Moment hierarchy for the mixed-field Ising model on a modulated simple cubic lattice, J = (1, −0.4, 0.2, −0.6), g = 1.5, h = 0.8

Spins 1/2 with Pauli matrices X, Y, Z sit on an infinite simple cubic lattice with a periodic pattern of couplings. Its 3D cell has four sites (A1, A2, B1, B2), and A2(1,0,0) is A2 shifted by (1,0,0) cells. Each cell's twelve bonds form four symmetry classes:
class 1, J₁ = 1: A1–A2, A1–A2(1,0,0), A1–A2(0,0,−1), A1–A2(1,0,−1) (making sheets)
class 2, J₂ = −0.4: A1–B1, A2–B2(0,1,0) (making dimers)
class 3, J₃ = 0.2: B1–B2, B1–B2(1,0,0), B1–B2(0,0,−1), B1–B2(1,0,−1) (making sheets)
class 4, J₄ = −0.6: A1–B1(0,1,0), A2–B2 (making dimers)
H = Σ J ZᵢZⱼ − h Σ Xᵢ − g Σ Zᵢ counts each bond once, with g = 1.5 and h = 0.8. Bound the ground-state energy per site, e.

Bounds and proved ranges are rounded outwards (lower ends down, upper ends up). Gaps and percentages come from the printed numbers.

Let z₁, z₂, z₃, z₄ be the means of ⟨ZZ⟩ over each class, x(A), x(B) those of ⟨X⟩ over each letter's sites and m(A), m(B) those of ⟨Z⟩ over each letter's sites. Then e = z₁ − 0.2 z₂ + 0.2 z₃ − 0.3 z₄ − 0.4 x(A) − 0.4 x(B) − 0.75 m(A) − 0.75 m(B). Squares give a first bound. Products are symmetrized, so that anticommuting strings cancel, and a string outside H is bounded by ±1.
Call A1 site 0 and A2, A2(1,0,0), A2(0,0,−1), A2(1,0,−1), B1, B1(0,1,0) sites 1 to 6, with T₁ = Z₀Z₁+Z₀Z₂+Z₀Z₃+Z₀Z₄, T₂ = Z₀Z₅, T₃ = Z₀Z₆, T₄ = X₀ and T₅ = Z₀. For V = −2.2 − 0.5 T₁ + 0.8 T₄ + T₅,
  0 ≤ V² = 4.84 + 2.2 T₁ − 3.52 T₄ − 4.4 T₅ + 0.25 T₁² − 0.8 T₁T₄ − T₁T₅ + 0.64 T₄² + 1.6 T₄T₅ + T₅².
On average T₁ = 4z₁, T₄ = x(A), T₅ = m(A), T₁² ≤ 16, T₁T₄ = 0, T₁T₅ = 4m(A), T₄² = 1, T₄T₅ = 0 and T₅² = 1, so 8.8 z₁ − 3.52 x(A) − 8.4 m(A) ≥ −10.48.
Call B1 site 0 and A1, B2, B2(1,0,0), B2(0,0,−1), B2(1,0,−1), A1(0,−1,0) sites 1 to 6, with T₁ = Z₀Z₁, T₂ = Z₀Z₂+Z₀Z₃+Z₀Z₄+Z₀Z₅, T₃ = Z₀Z₆, T₄ = X₀ and T₅ = Z₀. For V = −1.7 + 0.3 T₁ − 0.1 T₂ + 0.5 T₃ + 0.7 T₄ + T₅,
  0 ≤ V² = 2.89 − 1.02 T₁ + 0.34 T₂ − 1.7 T₃ − 2.38 T₄ − 3.4 T₅ + 0.09 T₁² − 0.06 T₁T₂ + 0.3 T₁T₃ + 0.42 T₁T₄ + 0.6 T₁T₅ + 0.01 T₂² − 0.1 T₂T₃ − 0.14 T₂T₄ − 0.2 T₂T₅ + 0.25 T₃² + 0.7 T₃T₄ + T₃T₅ + 0.49 T₄² + 1.4 T₄T₅ + T₅².
On average T₁ = z₂, T₂ = 4z₃, T₃ = z₄, T₄ = x(B), T₅ = m(B), T₁² = 1, T₁T₂ ≥ −4, T₁T₃ ≤ 1, T₁T₄ = 0, T₁T₅ = m(A), T₂² ≤ 16, T₂T₃ ≥ −4, T₂T₄ = 0, T₂T₅ = 4m(B), T₃² = 1, T₃T₄ = 0, T₃T₅ = m(A), T₄² = 1, T₄T₅ = 0 and T₅² = 1, so −1.02 z₂ + 1.36 z₃ − 1.7 z₄ − 2.38 x(B) + 1.6 m(A) − 4.2 m(B) ≥ −5.82.
Multiplying by 5/44 and 0.1681 and adding gives e ≥ −2.16926 + R, with the remainder R = −0.02854 z₂ − 0.02862 z₃ − 0.01423 z₄ + 0.00008 x(B) − 0.06442 m(A) − 0.04398 m(B) (rounded away from zero). Since z₂ ≤ 1, z₃ ≤ 1, z₄ ≤ 1, x(B) ≥ −1, m(A) ≤ 1 and m(B) ≤ 1, R ≥ −0.17987. So e ≥ −2.3492.

Any state bounds e from above. These repeat a unit along the given cell vectors, perhaps with commuting or disjoint gates on top, so that interval arithmetic can evaluate them on the infinite lattice.
optimized unit | repeated by | e ≤
four unentangled spins | (1,0,0) (0,1,0) (0,0,1) | −1.9076
four spins with 12 commuting gates exp(−iθSᶻSᶻ), one a bond, in local axes | (1,0,0) (0,1,0) (0,0,1) | −1.9096
one 16-site cluster | (2,0,0) (1,0,−2) (0,1,0) | −1.9086
one 16-site cluster joined by four 4-site gates | (2,0,−2) (1,0,1) (0,1,0) | −1.9089

The matrix ⟨P†Q⟩ over any list of operators is positive semidefinite in every state. A ground state averaged over symmetries keeps its energy, so entries can be equated under translations and 16 point operations, and many vanish or coincide by spin symmetries and time reversal. Optimizing over the remaining entries, or moments, is a semidefinite program, whose dual certificate is verified in interval arithmetic. Lists are centred on A1 and B1, with 1 included, and reach is the sum of an operator's sites' distances from the centre, in bonds. For example, with A1, A2, B1, B1(0,1,0) as sites 0 to 3, the matrix's real part includes
P \ Q | Z₀ | Z₁ | Z₂ | Z₃ | iY₀
Z₀ | 1 | z₁ | z₂ | z₄ | x(A)
Z₁ | z₁ | 1 | ⟨Z₁Z₂⟩ | ⟨Z₁Z₃⟩ | 0
Z₂ | z₂ | ⟨Z₁Z₂⟩ | 1 | ⟨Z₂Z₃⟩ | 0
Z₃ | z₄ | ⟨Z₁Z₃⟩ | ⟨Z₂Z₃⟩ | 1 | 0
iY₀ | x(A) | 0 | 0 | 0 | 1

rung | operators added (how many at each centre) | moments | e ≥ | relative gap to −1.9096 | seconds
1 | X, Y, Z to reach 1 (21+21); H's own bond strings to reach 1 (6+6) | 84 | −1.9345 | 1.3% | <0.1
2 | X, Y, Z to reach 2 (75+75); H's own bond strings to reach 3 (36+36) | 504 | −1.9266 | 0.89% | 0.7
3 | other Pauli strings on bonds to reach 1 (48+48) | 1220 | −1.9109 | 0.068% | 2
4 | X, Y, Z to reach 3 (189+189); H's own bond strings to reach 5 (114+114) | 3280 | −1.9106 | 0.052% | 27

Starting from rung 3's −1.9109, each group of operators is either dropped or extended by one shell, and the extensions' gains were used to choose rung 4:
operators | e ≥ if dropped | next reach (how many) | moments | e ≥ if extended
X, Y, Z | −1.9147 | 3 (189+189) | 2348 | −1.9107
H's own bond strings | −1.9115 | 5 (114+114) | 2084 | −1.9108
other Pauli strings on bonds | −1.9266 | not run | – | –
Dropping other Pauli strings on bonds costs most, 0.0157 or 1208% of that rung's gap.

Rung 4 raises the −2.3492 worked out above to −1.9106, with a separate certificate that isn't printed. So −1.9106 ≤ e ≤ −1.9096. Diagonalizing 16 sites with periods (1,1,0) (1,−1,0) (0,0,2) gives an uncertified −1.9097. Minimizing and maximizing a mean under rung 3 and e ≤ −1.9096 bounds it too.
symmetry-averaged mean | rung 4, uncertified | best trial state | proved range
z₁ | −0.943 | −0.946 | −0.961 to −0.917
z₂ | 0.603 | 0.604 | 0.548 to 0.658
z₃ | −0.252 | −0.254 | not run
z₄ | 0.606 | 0.607 | not run
x(A) | 0.218 | 0.211 | not run
x(B) | 0.626 | 0.625 | not run
m(A) | 0.021 | 0.019 | not run
m(B) | 0.350 | 0.348 | 0.297 to 0.406
ZZ on A1–B2 (2 steps) | −0.582 | not run | −0.640 to −0.520
ZZ on A1–A1(1,0,0) (2 steps) | 0.944 | not run | 0.917 to 0.962
ZZ on A1–B1(1,0,0) (3 steps) | 0.597 | not run | 0.535 to 0.654
ZZ on A1–B1(1,1,0) (3 steps) | 0.597 | not run | not run
ZZ on A1–B2(−1,0,0) (4 steps) | −0.582 | not run | not run

At other values of h, rung 3 and a state with commuting gates, its repeating unit and angles chosen afresh for each row, give these bounds, beside some of the rung's uncertified means:
h | e ≥ | e ≤ | relative gap | x(A) | x(B) | ZZ on A1–B2
0.2 | −1.7191 | −1.7190 | 0.0058% | 0.05 | 0.31 | −0.91
0.4 | −1.7668 | −1.7665 | 0.017% | 0.10 | 0.48 | −0.78
0.6 | −1.8322 | −1.8316 | 0.033% | 0.16 | 0.57 | −0.67
1 | −2.0011 | −1.9985 | 0.13% | 0.28 | 0.67 | −0.51
1.2 | −2.1017 | −2.0974 | 0.21% | 0.35 | 0.71 | −0.44
1.6 | −2.3314 | −2.3225 | 0.38% | 0.46 | 0.77 | −0.31